Model of an ion on its first red and second blue sidebands with a Stark term: which of two sectors lies lower

A doublet (σz = ±1, σ₊ = σ₋† = |↑⟩⟨↓|) couples to an untruncated oscillator a. In units of a's quantum,
H = a†a + σz + 0.5σz a†a + (aσ₊ + a†σ₋) + 0.3(a†²σ₊ + a²σ₋).
E₁ is the lowest energy among the states that H connects to |0,↓⟩ (no quanta), and E₂ the same for |0,↑⟩. Enclose E₂ − E₁.

Bounds, which may include a small safety margin, are rounded outwards (lower ones down, upper ones up), and pivots are rounded down. Gaps come from the printed numbers.

First sector. aσ₊ annihilates |0,↓⟩, and a†²σ₊ and a†σ₋ alternately generate |0,↓⟩, |2,↑⟩, |3,↓⟩, |5,↑⟩, |6,↓⟩, …. In this chain d(n) = ⟨n|H|n⟩ and β(n) = ⟨n−1|H|n⟩², counting sites from 0.
|3j,↓⟩: d(2j) = 3j − 1 − 0.5(3j) = 1.5j − 1, β(2j) = 3j.
|3j+2,↑⟩: d(2j+1) = (3j+2) + 1 + 0.5(3j+2) = 4.5j + 4, β(2j+1) = 0.09(3j+2)(3j+1).
Thus d = −1, 4, 0.5, 8.5, 2, 13, 3.5, 17.5, … and β = 0, 0.18, 3, 1.8, 6, 5.04, 9, 9.9, ….

Second sector. a²σ₋ annihilates |0,↑⟩, and a†σ₋ and a†²σ₊ alternately generate |0,↑⟩, |1,↓⟩, |3,↑⟩, |4,↓⟩, |6,↑⟩, ….
|3j,↑⟩: d(2j) = 3j + 1 + 0.5(3j) = 4.5j + 1, β(2j) = 0.09(3j)(3j−1).
|3j+1,↓⟩: d(2j+1) = (3j+1) − 1 − 0.5(3j+1) = 1.5j − 0.5, β(2j+1) = 3j+1.
Thus d = 1, −0.5, 5.5, 1, 10, 2.5, 14.5, 4, … and β = 0, 1, 0.54, 4, 2.7, 7, 6.48, 10, ….

In the second sector, ψ = (24, −50, 8, −9, 2, −1) has Σψ² = 3226 and Σdψ² = 576 − 1250 + 352 + 81 + 40 + 2.5 = −198.5, and the links subtract 2(1200√1 + 400√0.54 + 72√4 + 18√2.7 + 2√7) ≥ 3345.6, so ⟨H⟩ ≤ (−198.5 − 3345.6)/3226 ≤ −1.098. For any weight q > 0, a link can lower the energy by at most qψ(n)² + (β/q)ψ(n−1)², by a completed square. So H ≥ diag R, with R(n) = d(n) − q(n) − β(n+1)/q(n+1) and q(0) = 0. In the first sector, q(2j) = 0.4(3j) and q(2j+1) = 1.25(3j+2) give
R(2j) = 1.5j − 1 − 0.4(3j) − 0.072(3j+1) = 0.084j − 1.072,
R(2j+1) = 4.5j + 4 − 1.25(3j+2) − 2.5 = 0.75j − 1.
Beyond site 4, R(n) ≥ R(6) = −0.82 ≥ x = −1.066, so there the pivots of H − x, eliminated inwards by p(n) = d(n) − x − β(n+1)/p(n+1), are at least q(n). From q(5) = 10, rounding down:
p(4): 3.066 − 5.04/10 → 2.562
p(3): 9.566 − 6/2.562 → 7.224
p(2): 1.566 − 1.8/7.224 → 1.316
p(1): 5.066 − 3/1.316 → 2.786
p(0): 0.066 − 0.18/2.786 → 0.001
All are positive, so E₁ ≥ −1.066 > −1.098 ≥ E₂.

Conversely, for E₁, ψ = (50, −8, 10, −2, 1) has Σψ² = 2669 and Σdψ² = −2500 + 256 + 50 + 34 + 2 = −2158, and the links subtract 2(400√0.18 + 80√3 + 20√1.8 + 2√6) ≥ 680, so ⟨H⟩ ≤ (−2158 − 680)/2669 ≤ −1.063. For E₂, q(2j) = 1.25(3j) and q(2j+1) = 0.4(3j+1) give
R(2j) = 4.5j + 1 − 1.25(3j) − 2.5 = 0.75j − 1.5,
R(2j+1) = 1.5j − 0.5 − 0.4(3j+1) − 0.072(3j+2) = 0.084j − 1.044.
Beyond site 5, R(n) ≥ R(7) = −0.792 ≥ x = −1.101, and from q(6) = 11.25:
p(5): 3.601 − 6.48/11.25 → 3.025
p(4): 11.101 − 7/3.025 → 8.786
p(3): 2.101 − 2.7/8.786 → 1.793
p(2): 6.601 − 4/1.793 → 4.37
p(1): 0.601 − 0.54/4.37 → 0.477
p(0): 2.101 − 1/0.477 → 0.004
Hence 0.032 ≤ E₁ − E₂ ≤ −1.063 + 1.101 = 0.038.

With more digits, and the two gaps' sum relative to the splitting of about 0.0352:
last site kept | E₁ | E₂ | both gaps/splitting | decided | time
1 | [−1.071, −1.035] | [−1.12, −0.99] | 4.7 | no | 6 ms
2 | [−1.06620, −1.05748] | [−1.10628, −1.06621] | 1.4 | yes | 8 ms
4 | [−1.06466, −1.06418] | [−1.1001, −1.0981] | 0.070 | yes | 7 ms
6 | [−1.064571, −1.064556] | [−1.099786, −1.099733] | 0.0019 | yes | 8 ms
8 | [−1.06456812, −1.06456781] | [−1.0997800, −1.0997789] | 4.0e-5 | yes | 8 ms
So −0.0352122 ≤ E₂ − E₁ ≤ −0.0352107 from the last row, against 0.5 without the coupling. Comparing only the upper bounds gives the wrong order when the chains are cut after site 1. The last row's upper states have ⟨a†a⟩ ≈ 0.170 and ⟨σz⟩ ≈ −0.954, against ⟨a†a⟩ ≈ 0.959 and ⟨σz⟩ ≈ −0.603 (uncertified).

With the couplings scaled by λ:
λ | E₂ − E₁
0.25 | [0.456, 0.457]
0.5 | [0.336, 0.337]
0.75 | [0.164, 0.165]
1 | [−0.0353, −0.0352]
1.25 | [−0.189, −0.188]
1.5 | [−0.105, −0.104]
2 | [0.0000207, 0.0000208]
Both levels are continuous in λ, so they cross between λ = 0.75 and 1, and again between 1.5 and 2.